NH₄¹⁰⁺ as a twisted bow tie: a two-sided bound from Temple's inequality, with the next level bounded by Sturmians

An electron moves around these fixed nuclei, with positions (x, y, z) in bohr:
  1: charge 7 at (0, 0, 0)
  2: charge 1 at (0.072, 0, 0.157)
  3: charge 1 at (−0.072, 0, 0.157)
  4: charge 1 at (0, 0.072, −0.157)
  5: charge 1 at (0, −0.072, −0.157)
E is the ground-state energy. In atomic units, without the constant repulsion between the nuclei, H = −∇²/2 + V, where V is the sum over the nuclei of −(charge)/(distance from the nucleus). Write Δ for ∇².
A variational calculation with many Gaussians gives E ≈ −43.969 (computed). It guides the search, but the proof does not rely on it. The task is to bound E from both sides, without a basis set. Proved bounds are rounded outwards at each step, and the window comes from the printed bounds.

Let E₁ be the next level among states that are even in x and y, as the lowest one is. On these states (H − E)(H − E₁) ≥ 0, as no level lies between. For a trial state with mean ⟨H⟩ < E₁ and variance σ² = ⟨H²⟩ − ⟨H⟩², that gives
  ⟨H⟩ − σ²/(E₁ − ⟨H⟩) ≤ E ≤ ⟨H⟩ (Temple's inequality).
E₁ may be replaced by a proved lower bound that is still above ⟨H⟩, but not by a variational estimate, which is too high. So first bound E₁ from below.

Let T = (k² − ∇²)/2. By the Birman–Schwinger principle, H has as many levels below −k²/2 as −kT⁻¹V has eigenvalues above k. For one nucleus of charge Z, that operator's eigenvalues are Z/n, and its eigenfunctions are the Sturmians of shell n, which are hydrogen-like orbitals that all have the exponent k. Keep the shells n ≤ N on each nucleus, and raise its other eigenvalues to Z/(N + 1). In the inner product ⟨f|T|g⟩, that gives
  −kT⁻¹V ≤ C + F,
where the number C is the sum of Z/(N + 1) over the nuclei, and F is the sum of Z(1/n − 1/(N + 1)) times the projection on each shell that is kept. F has finite rank, so its eigenvalues are those of a small matrix of the Sturmians' overlaps. These are polynomials times exponentials, such as (1 + kR) exp(−kR) for two 1s Sturmians a distance R apart. If C plus F's second largest eigenvalue on these states is at most k, then E₁ ≥ −k²/2. Each step tries one more shell on each group of nuclei, up to N = 3, and keeps the best if it gains enough. Here are the smallest such k, rounded up, as shells are added, where N is listed for the groups of nuclei {1} and {2, 3, 4, 5}:
  N | size of the matrix | C | k | F's two largest eigenvalues | −k²/2, rounded down
  1, 1 | 3 | 5.500 | 5.99 | 4.608, 0.481 | −18
  2, 1 | 5 | 4.333 | 5.93 | 5.779, 1.592 | −18
  1, 2 | 9 | 4.833 | 5.73 | 5.250, 0.893 | −17 (kept)
One more step, not shown, raises the bound by less than 5% of its distance from the computed E, so it is not kept. At k = 5.73, the condition was verified in interval arithmetic, which proves E₁ ≥ −17.

Terms that are alike share a coefficient, and are written as sums:
  Σ is over all the nuclei
  Σ_A is over nucleus 1
  Σ_B is over nuclei 2, 3, 4 and 5
  Σ_K is over the pairs (1, 2), (1, 3), (1, 4) and (1, 5), 0.17 apart
  Σ_L is over the pairs (2, 3) and (4, 5), 0.14 apart
  Σ_T is over the triples (1, 2, 3) and (1, 4, 5)
Inside a sum, a, b and d are the electron's distances from the first, second and third nucleus. So |∇a| = 1 and Δa = 2/a, and c = ∇a·∇b is the cosine of the angle between the directions to the two nuclei. Also r² = x² + y² + z².

Now take ψ = P, with P a combination of Slater-like functions, so that Hψ = VP − ΔP/2. The variance is the mean square of Hψ/ψ − ⟨H⟩, the deviation of the local energy. The tables of regions show where that is large, but do not steer the search. Each round scans a fixed list of functions, with exponents and constants sized from the variational calculation, skipping any that are nearly combinations of those in use. Of the candidates that do not raise ⟨H⟩ too far, it keeps the one that gives the least σ². The others shown are sampled afterwards, favouring a low σ² or ⟨H⟩ but leaving out near-ties with the one kept. These rounds are only computed, and the last state is then treated rigorously.

Using the computed E, draw an exponent at random near 0.9√(−2E), and round it. Start with equal orbitals on all the nuclei, P = Σ(exp(−8.2a)).
Then ⟨H⟩ ≈ −38.7 and σ² ≈ 930. Temple's correction is about 930/22 ≈ 42.

Round 1. The variance comes from these regions:
  region | probability | share of σ² | mean deviation there
  within 0.05 of nucleus 1 | 2% | 20% | −100
  within 0.05 of nucleus 2, 3, 4 or 5 | 4% | 53% | 80
  in between | 86% | 27% | −2
  over 0.3 from every nucleus | 8% | under 0.5% | 0.4
Some of the candidates have these Laplacians:
  f = Σ_B(exp(−8.2a)), Δf = Σ_B((67.24 − 16.4/a) exp(−8.2a)).
  f = Σ_K(exp(−6.56a − 1.64b)), Δf = Σ_K((−13.12/a − 3.28/b + 2.6896(17 + 8c)) exp(−6.56a − 1.64b)).
  f = Σ_L(exp(−7.5a − 7.5b)), Δf = Σ_L((−15/a − 15/b + 112.5(1 + c)) exp(−7.5a − 7.5b)).
  f = Σ_K(exp(−8.2b)/(0.2 + a)), Δf = Σ_K((−16.4/(b(0.2 + a)) + 67.24/(0.2 + a) − 2/(a(0.2 + a)²) + 16.4c/(0.2 + a)² + 2/(0.2 + a)³) exp(−8.2b)).
  f = Σ_K(exp(−8.2a)/(0.5 + b)), Δf = Σ_K((−16.4/(a(0.5 + b)) + 67.24/(0.5 + b) − 2/(b(0.5 + b)²) + 16.4c/(0.5 + b)² + 2/(0.5 + b)³) exp(−8.2a)).
  f = Σ_L(exp(−4.1a − 4.1b)), Δf = Σ_L((−8.2/a − 8.2/b + 33.62(1 + c)) exp(−4.1a − 4.1b)).
  f = Σ_L((a − b)² exp(−4.1a − 4.1b)), Δf = Σ_L((4(a − b)/a − 8.2(a − b)²/a − 4(a − b)/b − 8.2(a − b)²/b + 4(1 − c) + 33.62(1 + c)(a − b)²) exp(−4.1a − 4.1b)).
With the coefficients that minimize σ² for each of the 83 candidates, the results include:
  function | its coefficient | ⟨H⟩ | σ²
  Σ_B(exp(−8.2a)) | −0.93 | −43.83 | 25.8
  Σ_K(exp(−6.56a − 1.64b)) | 44 | −43.83 | 12.4
  Σ_L(exp(−7.5a − 7.5b)) | −2.1 | −39.63 | 426
  Σ_K(exp(−8.2b)/(0.2 + a)) | −0.29 | −35.56 | 640
  Σ_K(exp(−8.2a)/(0.5 + b)) | 2.5 | −43.86 | 44.5
  Σ_L(exp(−4.1a − 4.1b)) | −0.93 | −39.99 | 894
  Σ_L((a − b)² exp(−4.1a − 4.1b)) | −30 | −39.47 | 538
Keep Σ_K(exp(−6.56a − 1.64b)). Rounded, P = Σ(exp(−8.2a)) + 40 Σ_K(exp(−6.56a − 1.64b)).
Then ⟨H⟩ ≈ −43.83 and σ² ≈ 12. Temple's correction is about 12/27 ≈ 0.44.

Round 2. The variance comes from these regions:
  region | probability | share of σ² | mean deviation there
  within 0.05 of nucleus 1 | 4% | 55% | −9
  within 0.05 of nucleus 2, 3, 4 or 5 | 3% | 11% | −6
  in between | 87% | 22% | 0.2
  over 0.3 from every nucleus | 6% | 12% | 4.7
Some of the candidates have these Laplacians:
  f = Σ_A(a² exp(−15a)), Δf = Σ_A((6 − 90a + 225a²) exp(−15a)).
  f = Σ_A(a exp(−8.2a)), Δf = Σ_A((2/a − 32.8 + 67.24a) exp(−8.2a)).
  f = Σ_K(exp(−15a − 15b)), Δf = Σ_K((−30/a − 30/b + 450 + 450c) exp(−15a − 15b)).
  f = Σ_K((a + b)² exp(−4.1a − 4.1b)), Δf = Σ_K((4(a + b)/a − 8.2(a + b)²/a + 4(a + b)/b − 8.2(a + b)²/b + 4(1 + c) − 32.8(1 + c)(a + b) + 33.62(1 + c)(a + b)²) exp(−4.1a − 4.1b)).
  f = Σ_K((a + b) exp(−4.1a − 4.1b)), Δf = Σ_K((2/a − 8.2(a + b)/a + 2/b − 8.2(a + b)/b − 16.4(1 + c) + 33.62(1 + c)(a + b)) exp(−4.1a − 4.1b)).
  f = Σ_K((b² − a²) exp(−30b)), Δf = Σ_K((60a²/b − 180b − 900a² + 120ac + 900b²) exp(−30b)).
With the coefficients that minimize σ² for each of the 81 candidates, the results include:
  function | its coefficient | ⟨H⟩ | σ²
  Σ_A(a² exp(−15a)) | −440 | −43.864 | 7.44
  Σ_A(a exp(−8.2a)) | −29 | −43.956 | 0.683
  Σ_K(exp(−15a − 15b)) | 46 | −43.873 | 6.52
  Σ_K((a + b)² exp(−4.1a − 4.1b)) | −11 | −43.943 | 5.67
  Σ_T((a + b + d) exp(−2.8a − 2.8b − 2.8d)) | −9.7 | −43.961 | 2.06
  Σ_K((a + b) exp(−4.1a − 4.1b)) | −6.6 | −43.964 | 1.55
  Σ_K((b² − a²) exp(−30b)) | 50 | −43.852 | 10.3
Keep Σ_A(a exp(−8.2a)). Rounded, P = Σ(exp(−8.2a)) + 16 Σ_K(exp(−6.56a − 1.64b)) − 28.5 Σ_A(a exp(−8.2a)).
Then ⟨H⟩ ≈ −43.957 and σ² ≈ 0.69. Temple's correction is about 0.69/27 ≈ 0.026.
One more round finds a smaller σ², but it is below the search's preset floor on σ², so that state is not kept, and the search stops.

For the last state kept, integration with interval arithmetic on boxes, with separate bounds at the nuclei and far away, gives −43.9593 ≤ ⟨H⟩ ≤ −43.9551 and σ² ≤ 0.696. Temple's correction is at most 0.696/26.9 ≤ 0.0259, which proves −43.9852 ≤ E ≤ −43.9551, a window of 0.030.